The 2pσ level of ClH¹⁷⁺ at R = 0.4 bohr

An electron in ℝ³ has H = −½Δ − 17/r_A − 1/r_B in atomic units, with A and B fixed 0.4 apart. In ξ = (r_A+r_B)/0.4 and η = (r_B−r_A)/0.4, 2pσ has axial angular momentum m = 0, no node in ξ and one node in η. We enclose the 2pσ eigenvalue E.

Bounds are rounded outwards (lower ones down, upper ones up). Gaps and percentages come from the printed numbers, unless stated otherwise.

At R = 0 the level is the 2p state of charge 18, at −81/2. 1sσ and 2pσ never cross, so at large R they end at −289/2 (n = 1 on A) and −289/8 (n = 2 on A), 2pσ with parabolic numbers n₁ = 0, n₂ = 1. The multipole series −289/8 − 1/R − 3/(17R²) − 6/(289R³) estimates −40.05, without proof.

With E = −(25/2)p², 2r_Ar_B(H−E) splits into
X = −∂(ξ²−1)∂ + p²(ξ²−1) − 7.2ξ on ξ > 1 and Y = −∂(1−η²)∂ + p²(1−η²) − 6.4η on |η| < 1.
Let α be X's lowest eigenvalue, and β Y's second. Both grow with p, and they cancel at the p of 2pσ. So any p and λ with α ≥ λ ≥ −β prove E ≥ −(25/2)p², and the reverse inequalities prove the reverse.

For a lower bound take p = 1.79 and λ = −4.8, and put ν = 7.2/2p = 360/179 and x = 3.58(ξ−1). Expand in Laguerre functions, f = e^(−x/2) Σ cₖLₖ(x). X is the diagonal 7.16(k+1/2) − ν(ν−1) − 7.2, plus D†D with D = x d/dx + x/2 − 181/179. D†D is a sum of squares that link neighbouring k. Dropping the squares that reach k ≥ 2 can only lower X + 4.8. It leaves a diagonal tail ≥ 13.4 and this form, exact in the proof and rounded here:
−0.8536c₀² + 6.306c₁² + (1.011c₀ + c₁)².
Gaussian elimination, here and below on the exact form, gives the pivots 0.169 (c₀), 1.25 (c₁). Each negative one counts an eigenvalue under λ, and with no negative pivot, α ≥ −4.8.

On series Σ (2l+1)uₗPₗ(η) of Legendre polynomials, Y − 4.8 has the form Σ [(2l+1)(l²+l−11.2)uₗ² + 6.4(l+1)(uₗ−uₗ₊₁)² + 3.2041(l+1)(l+2)(uₗ−uₗ₊₂)²/(2l+3)]. Dropping the squares that reach l ≥ 7 leaves a tail ≥ 44.8 and this symmetric 7×7 band matrix:
l | diagonal | to l+1 | to l+2 | pivot
0 | −2.664 | −6.4 | −2.136 | −2.66
1 | −4.555 | −12.8 | −3.845 | 10.8
2 | 13.63 | −19.2 | −5.493 | 9.91
3 | 61.37 | −25.6 | −7.120 | 11.5
4 | 151.0 | −32 | −8.738 | 23.8
5 | 284.3 | −38.4 | – | 151
6 | 447.5 | – | – | 421
With one negative pivot, β ≥ 4.8 and E ≥ −(25/2)(1.79)² ≥ −40.06.

For an upper bound keep every square, but set the coefficients with k ≥ 2 or l ≥ 7 to zero, which can only raise α and β. At p = 1.78, λ = −4.8 and ν = 180/89, X + 4.8 gives
−0.9079c₀² + 6.212c₁² + (1.022c₀ + c₁)² + (0.02247c₁)²,
with pivots 0.138 (c₀), −0.389 (c₁), so α < −4.8. Y − 4.8 gives Σ [(2l+1)(l²+l−11.2)uₗ² + 6.4(l+1)(uₗ−uₗ₊₁)² + 3.1684(l+1)(l+2)(uₗ−uₗ₊₂)²/(2l+3)]:
l | diagonal | to l+1 | to l+2 | pivot
0 | −2.688 | −6.4 | −2.112 | −2.69
1 | −4.598 | −12.8 | −3.802 | 10.6
2 | 13.54 | −19.2 | −5.432 | 9.53
3 | 61.24 | −25.6 | −7.041 | 9.21
4 | 150.9 | −32 | −8.641 | −10.1
5 | 294.5 | −38.4 | – | 660
6 | 504.1 | – | – | 511
With 2 negative pivots, β < 4.8 and E < −39.60.

Keeping N Laguerre and L Legendre terms, and tuning p, gives these bounds on E. The spreads are the distances between the two bounds on α, and on β, at the true p.
N | L | α spread | β spread | lower | upper | gap/(−E) | time
0 | 0 | – | – | −404 | none | – | 7 ms
2 | 3 | 7×10⁻⁶ | 2 | −51.9 | −35.7 | 41% | 8 ms
2 | 5 | 7×10⁻⁶ | 0.1 | −40.65 | −39.70 | 2.4% | 7 ms
2 | 7 | 7×10⁻⁶ | 0.0004 | −39.7696 | −39.7667 | 0.0073% | 7 ms
2 | 9 | 7×10⁻⁶ | 2×10⁻⁷ | −39.766927 | −39.766876 | 0.00013% | 8 ms
3 | 9 | 8×10⁻⁸ | 2×10⁻⁷ | −39.7668896 | −39.7668873 | 5.8×10⁻⁶% | 8 ms
The first row, with no squares, solves 2p + 3.6/p − 12.96/p² = 11.6. With long cuts but one whole group of squares omitted, the bound is −167 without 6.4(1−η) (320% too low), −80.9 without p²(1−η²) (103% too low) and −45.2 without D†D (14% too low). The estimate −40.05 was 0.71% too low.

Uncertified, the eigenfunctions of X and Y for 2pσ have ⟨ξ⟩ = 1.369, ⟨ξ²⟩ = 1.999, ⟨η⟩ = 0.083 and ⟨η²⟩ = 0.289. So ⟨1/r_A⟩ = 5(1.369 + 0.083)/(1.999 − 0.289) = 4.25, ⟨1/r_B⟩ = 5(1.369 − 0.083)/(1.999 − 0.289) = 3.76. Their unrounded values give ⟨−½Δ⟩ = 36.1 and, by the virial theorem, dE/dR = 9.1.

Changing the number of ξ nodes from 0, cuts that reach a gap of 0.01% before rounding give:
level | ξ, η nodes | p | N | L | E
2pσ | 0, 1 | 1.8 | 2 | 7 | [−39.770, −39.766]
3pσ | 1, 1 | 1.2 | 3 | 7 | [−17.761, −17.760]
4pσ | 2, 1 | 0.90 | 5 | 6 | [−10.022, −10.020]
5pσ | 3, 1 | 0.72 | 9 | 6 | [−6.4260, −6.4256]
6pσ | 4, 1 | 0.60 | 14 | 6 | [−4.4684, −4.4682]
Written as −324/(2(n−δ)²), their midpoints have the quantum defects δ ≈ −0.018, −0.020, −0.021, −0.021 and −0.021.